Casimir bounds for spins 1/2 and 1 on a polyhedron of 4 triangles, 2 quadrilaterals and 6 pentagons

Sites 1, 2, 3, 4, 6, 9…13, 15 have spin s = 1/2; sites 5, 7, 8, 14 have spin s = 1. H = Σ J Sᵢ·Sⱼ over 25 bonds:
J = 3 on 1–15, 2–6, 9–10, 12–13
J = 2 on 4–5, 4–14, 5–6, 5–9, 13–14, 14–15
J = 1 on 1–2, 1–3, 2–3, 3–4, 4–11, 6–7, 6–9, 7–8, 7–15, 8–9, 8–13, 10–11, 10–12, 11–12, 13–15
Bound E₀, the lowest of its 165,888 energies, by splitting H into solvable pieces.

Bounds are rounded outwards (lower ones down, upper ones up). Gaps, the slack and its shares come from the printed numbers.

If H is a sum of pieces, E₀ is at least the sum of their lowest eigenvalues. S(A) sums the spins on the sites A, so S(A)² = Σ s(s+1) + 2Σ Sᵢ·Sⱼ. Two such spins of sizes a and b, coupled to c (written a ⊗ b → c), have S(A)·S(B) = [c(c+1) − a(a+1) − b(b+1)]/2. Images are under the 4 symmetries generated by (1 2)(5 14)(6 15)(9 13)(10 12) and (1 10)(2 12)(3 11)(5 14)(6 13)(7 8)(9 15).

Minimizing each bond, E₀ ≥ −10×(1/2)×(1/2 + 1) − 4×3×(1/2)×(1/2 + 1) − 6×2×(1/2)×(1 + 1) − 4×(1/2)×(1 + 1) − 1×(1 + 1) = −34.5. That would need S₄·S(3,5,11,14) = −2×0.75 − 2×1 = −3.5, below its minimum −2.

A star is a site with some of its neighbours. A linear program shares the couplings among stars:
  0.5 S₁·S(2,3,15) ≥ −0.5×(1/2)×(3/2 + 1) = −0.625; likewise S₂·S(1,3,6), S₁₀·S(9,11,12) and S₁₂·S(10,11,13)
  S₄·S(3,5,14) ≥ −(1/2)×(5/2 + 1) = −1.75; likewise S₄·S(5,11,14)
  S₆·S(2,5,7) ≥ −(1/2)×(5/2 + 1) = −1.75; likewise S₉·S(5,8,10), S₁₃·S(8,12,14) and S₁₅·S(1,7,14)
  0.5 S₆·S(2,5,9) ≥ −0.5×(1/2)×(2 + 1) = −0.75; likewise S₉·S(5,6,10), S₁₃·S(12,14,15) and S₁₅·S(1,13,14)
  0.5 S₁·S(3,15) ≥ −0.5×(1/2)×(1 + 1) = −0.5; likewise S₂·S(3,6), S₁₀·S(9,11) and S₁₂·S(11,13)
  0.5 S₆·S(2,5) ≥ −0.5×(1/2)×(3/2 + 1) = −0.625; likewise S₉·S(5,10), S₁₃·S(12,14) and S₁₅·S(1,14)
  S₇·S₈ ≥ −1×(1 + 1) = −2
Pairs in several pieces get their full J: 2×0.5 = 1 on 1–2, 1–3, 6–9; 1 + 4×0.5 = 3 on 1–15; 2×1 = 2 on 4–5; 1 + 2×0.5 = 2 on 5–6 (and pairs equivalent by symmetry). So E₀ ≥ −4×0.625 − 2×1.75 − 4×1.75 − 4×0.75 − 4×0.5 − 4×0.625 − 2 = −22.5. Triangles such as S(1,2,3)² gain nothing. Bicliques such as S(6,8)·S(7,9) gain nothing.

Any state's mean energy bounds E₀ from above. A collinear state with 3, 4, 6, 8, 9, 12, 15 down frustrates 1–2, 3–4, 6–9, 8–9, 10–11, 13–14 and gives −6×1 − 4×0.75 − 3×0.5 − 6×0.25 + 4×0.25 + 0.5 + 1 = −9.5. In a coupled state Sᵢ acts as gᵢS(A) (projection theorem), with g = 1 at first. Joining A to B adds the energy K times the product S(A)·S(B), where K = Σ J gᵢgⱼ over the bonds between them:
  Align S(3,15) to 1: g = 1/2.
  Align S(11,13) to 1: g = 1/2.
  S₁ with S(3,15), 1/2 ⊗ 1 → 1/2: product (0.75 − 0.75 − 2)/2 = −1, K = 1×(1/2) + 3×(1/2) = 2, energy −2; g scales by (0.75 − 1)/0.75 = −1/3 and 4/3.
  S(1,3,15) with S₄, 1/2 ⊗ 1/2 → 1: product (2 − 0.75 − 0.75)/2 = 0.25, K = 1×(2/3) = 2/3, energy 1/6; g scales by 1/2 and 1/2.
  S(11,13) with S₁₂, 1 ⊗ 1/2 → 1/2: product (0.75 − 2 − 0.75)/2 = −1, K = 1×(1/2) + 3×(1/2) = 2, energy −2; g scales by (2 − 1)/0.75 = 4/3 and −1/3.
  S(1,3,4,15) with S(11,12,13), 1 ⊗ 1/2 → 3/2: product (3.75 − 2 − 0.75)/2 = 0.5, K = 1×(1/2)×(2/3) + 1×(1/3)×(2/3) = 5/9, energy 5/18; g scales by (2 + 0.5)/3.75 = 2/3 and 1/3.
  S(1,3,4,11,12,13,15) with S₁₄, 3/2 ⊗ 1 → 1/2: product (0.75 − 3.75 − 2)/2 = −2.5, K = 2×(1/3) + 2×2×(2/9) = 14/9, energy −35/9; g scales by (3.75 − 2.5)/0.75 = 5/3 and −2/3.
  S₇ with S₈, 1 ⊗ 1 → 0: product (0 − 2 − 2)/2 = −2, K = 1, energy −2.
  S(1,3,4,11…15) with S₆, 1/2 ⊗ 1/2 → 1: product (2 − 0.75 − 0.75)/2 = 0.25, K = 0, energy 0; g scales by 1/2 and 1/2.
  S(1,3,4,6,11…15) with S₂, 1 ⊗ 1/2 → 1/2: product (0.75 − 2 − 0.75)/2 = −1, K = 1×(−5/54) + 1×(5/27) + 3×(1/2) = 43/27, energy −43/27; g scales by (2 − 1)/0.75 = 4/3 and −1/3.
  S(1,2,3,4,6,11…15) with S₅, 1/2 ⊗ 1 → 1/2: product (0.75 − 0.75 − 2)/2 = −1, K = 2×(10/27) + 2×(2/3) = 56/27, energy −56/27; g scales by (0.75 − 1)/0.75 = −1/3 and 4/3.
  S(1…6,11…15) with S₁₀, 1/2 ⊗ 1/2 → 1: product (2 − 0.75 − 0.75)/2 = 0.25, K = 1×(−20/243) + 1×(10/243) = −10/243, energy −5/486; g scales by 1/2 and 1/2.
  S(1…6,10…15) with S₉, 1 ⊗ 1/2 → 1/2: product (0.75 − 2 − 0.75)/2 = −1, K = 2×(2/3) + 1×(−1/9) + 3×(1/2) = 49/18, energy −49/18.
So E₀ ≤ −3×2 + 1/6 + 5/18 − 35/9 − 43/27 − 56/27 − 5/486 − 49/18 = −3850/243, with S = 1/2 carried by S(1…6,9…15).

method | certified E₀ | relative gap to −17.252
25 bonds | ≥ −34.500 | 100%
+ 95 stars | ≥ −22.500 | 30%
+ 4 triangles | ≥ −22.500 | 30%
+ 2 bicliques | ≥ −22.500 | 30%
+ mixtures of S(A)², S(B)², S(A)·S(B) on pairs, ≤ 6 connected sites, stars or bicliques (0.2 s) | ≥ −20.035 | 16%
SDP, ⟨O†O⟩ ≥ 0 for O linear in the spins (34 moments, <0.1 s) | ≥ −27.644 | 60%
SDP, O quadratic (1216 moments, 2 s) | ≥ −17.670 | 2.4%
collinear | ≤ −9.500 | 45%
coupled | ≤ −15.843 | 8.2%
matrix-product state (80 multiplets kept, S = 1/2, 1 s) | ≤ −17.252 | 0

Uncertified ⟨Sᵢ·Sⱼ⟩, averaged over images, in the matrix-product state (coupled state in brackets): 0.106 (0.051) on 1–2, −0.360 (−0.301) on 1–3, −0.540 (−0.500) on 1–15, 0.170 (0.167) on 3–4, −0.715 (−0.602) on 4–5, −0.567 (−0.611) on 5–6, −0.186 (0.000) on 6–7, 0.082 (0.111) on 6–9, −1.914 (−2.000) on 7–8. The last split's slack, −17.252 + 22.5 = 5.248, divides among its pieces by how far their means in that state (from unrounded correlations) exceed their minima:
piece | mean | minimum | share with images
S₆·S(2,5,7) | −1.29 | −1.75 | 35%
S₄·S(3,5,14) | −1.26 | −1.75 | 19%
0.5 S₆·S(2,5,9) | −0.51 | −0.75 | 18%
0.5 S₁·S(2,3,15) | −0.397 | −0.625 | 17%
0.5 S₆·S(2,5) | −0.553 | −0.625 | 5%
0.5 S₁·S(3,15) | −0.450 | −0.5 | 4%
S₇·S₈ | −1.914 | −2 | 2%